A sum of squares for two coupled anharmonic coordinates

(a) A particle in two dimensions has H = −∇² + V with V = 4x⁴ − x²y/4 + 4xy + 2y² (ħ²/2m = 1). E₀ is its lowest energy. Enclose E₀ between a sum of squares and a Gaussian.
(b) As in (a), with V = 4x⁴ − x²y + 4xy + 2y².
(c) As in (a), with V = 4x⁴ − 2x²y + 4xy + 2y².

Bounds are rounded outwards (lower ones down, upper ones up). Gaps and percentages come from the rounded numbers as printed.

(a) For any real vector field W, H = ΣAᵢ†Aᵢ + U with Aᵢ = ∂ᵢ + Wᵢ and U = V + div W − |W|². So E₀ ≥ min U.

W = (x/2, y/2) has div W = 1 and |W|² = x²/4 + y²/4, so
  U = 4x⁴ − x²y/4 − x²/4 + 4xy + 7y²/4 + 1
    = 4(x² − y/32 − 13/32)² + 3(x + 2y/3)² + (317/768)(y − 39/317)² + 423/1268
and E₀ ≥ 423/1268 > 0.33.

W = (x, y/2) has div W = 3/2 and |W|² = x² + y²/4, so
  U = 4x⁴ − x²y/4 − x² + 4xy + 7y²/4 + 3/2
    = 4(x² − y/32 − 7/16)² + (5/2)(x + 4y/5)² + (187/1280)(y − 70/187)² + 267/374
and E₀ ≥ 267/374 > 0.71.

W = (8x/5 + 7y/10 + 1/50, 7x/10 + 6y/5 − 1/20) has div W = 14/5 and |W|² = 61x²/20 + 98xy/25 + 193y²/100 − 3x/500 − 23y/250 + 29/10000, so
  U = 4x⁴ − x²y/4 − 61x²/20 + 2xy/25 + 7y²/100 + 3x/500 + 23y/250 + 27971/10000
    = 4(x² − y/32 − 77/200)² + (3/100)(x + 4y/3 + 1/10)² + (49/3840)(y − 12/25)² + 6878/3125
and E₀ ≥ 6878/3125 > 2.20.

Upper bound. Let ψ² be Gaussian with covariance C = [[α, κ], [κ, β]] and mean (x₀, y₀), so that its kinetic energy is tr C⁻¹/4. Here ⟨V⟩ = 4x₀⁴ + 24x₀²α + 12α² − x₀²y₀/4 − x₀κ/2 − y₀α/4 + 4x₀y₀ + 4κ + 2y₀² + 2β. With α = 1/4, β = 1/2, κ = −1/8, x₀ = −1/50 and y₀ = 1/40, E₀ ≤ (8/7 + 4/7) + (587813/781250 − 563/200000 − 251/500 + 801/800) < 2.97.

So 2.20 ≤ E₀ ≤ 2.97, a gap of 24% of the zero-point energy (3.18). Numerically (uncertified) E₀ ≈ 2.895. On the same scale the lower bounds 0.33, 0.71 and 2.20 miss it by 81%, 69% and 22%, and the upper by 2.4%.

(b) W = (x/2, y/2) has div W = 1 and |W|² = x²/4 + y²/4, so
  U = 4x⁴ − x²y − x²/4 + 4xy + 7y²/4 + 1
    = 4(x² − y/8 − 13/32)² + 3(x + 2y/3)² + (17/48)(y − 39/68)² + 243/1088
and E₀ ≥ 243/1088 > 0.22.

W = (33x/20 + 7y/10 + 1/10, 7x/10 + 6y/5 − 9/40) has div W = 57/20 and |W|² = 257x²/80 + 399xy/100 + 193y²/100 + 3x/200 − 2y/5 + 97/1600, so
  U = 4x⁴ − x²y − 257x²/80 + xy/100 + 7y²/100 − 3x/200 + 2y/5 + 4463/1600
    = 4(x² − y/8 − 129/320)² + (1/80)(x + 2y/5 − 3/5)² + (11/2000)(y + 23/88)² + 75133/35200
and E₀ ≥ 75133/35200 > 2.13.

Upper bound. Here ⟨V⟩ = 4x₀⁴ + 24x₀²α + 12α² − x₀²y₀ − 2x₀κ − y₀α + 4x₀y₀ + 4κ + 2y₀² + 2β. With α = 1/4, β = 1/2, κ = −1/8, x₀ = −1/10 and y₀ = 1/8, E₀ ≤ (8/7 + 4/7) + (1013/1250 − 23/400 − 11/20 + 33/32) < 2.95.

So 2.13 ≤ E₀ ≤ 2.95, a gap of 25% of the zero-point energy (3.30). Numerically (uncertified) E₀ ≈ 2.869. On the same scale the lower bounds 0.22 and 2.13 miss it by 80% and 22%, and the upper by 2.5%.

(c) W = (x/2, y/2) has div W = 1 and |W|² = x²/4 + y²/4, so
  U = 4x⁴ − 2x²y − x²/4 + 4xy + 7y²/4 + 1
    = 4(x² − y/4 − 13/32)² + 3(x + 2y/3)² + (1/6)(y − 39/16)² − 333/512
and E₀ ≥ −333/512 > −0.66.

W = (8x/5 + 7y/10 + 1/5, 7x/10 + 11y/10 − 1/2) has div W = 27/10 and |W|² = 61x²/20 + 189xy/50 + 17y²/10 − 3x/50 − 41y/50 + 29/100, so
  U = 4x⁴ − 2x²y − 61x²/20 + 11xy/50 + 3y²/10 + 3x/50 + 41y/50 + 241/100
    = 4(x² − y/4 − 33/80)² + (1/4)(x + 11y/25 + 3/25)² + (1/625)(y − 157/16)² + 10059/6400
and E₀ ≥ 10059/6400 > 1.57.

W = (17x/10 + 7y/10 + 1/5, 7x/10 + 11y/10 − 1/2) has div W = 14/5 and |W|² = 169x²/50 + 98xy/25 + 17y²/10 − x/50 − 41y/50 + 29/100, so
  U = 4x⁴ − 2x²y − 169x²/50 + 2xy/25 + 3y²/10 + x/50 + 41y/50 + 251/100
    = 4(x² − y/4 − 87/200)² + (1/10)(x + 2y/5 + 1/10)² + (17/500)(y − 29/34)² + 73413/42500
and E₀ ≥ 73413/42500 > 1.72.

Upper bound. Here ⟨V⟩ = 4x₀⁴ + 24x₀²α + 12α² − 2x₀²y₀ − 4x₀κ − 2y₀α + 4x₀y₀ + 4κ + 2y₀² + 2β. With α = 1/4, β = 1/2, κ = −1/8, x₀ = −1/8 and y₀ = 1/4, E₀ ≤ (8/7 + 4/7) + (865/1024 − 25/128 − 5/8 + 9/8) = 20527/7168 < 2.87.

So 1.72 ≤ E₀ ≤ 2.87, a gap of 32% of the zero-point energy (3.64). Numerically (uncertified) E₀ ≈ 2.770. On the same scale the lower bounds −0.66, 1.57 and 1.72 miss it by 94%, 33% and 29%, and the upper by 2.7%.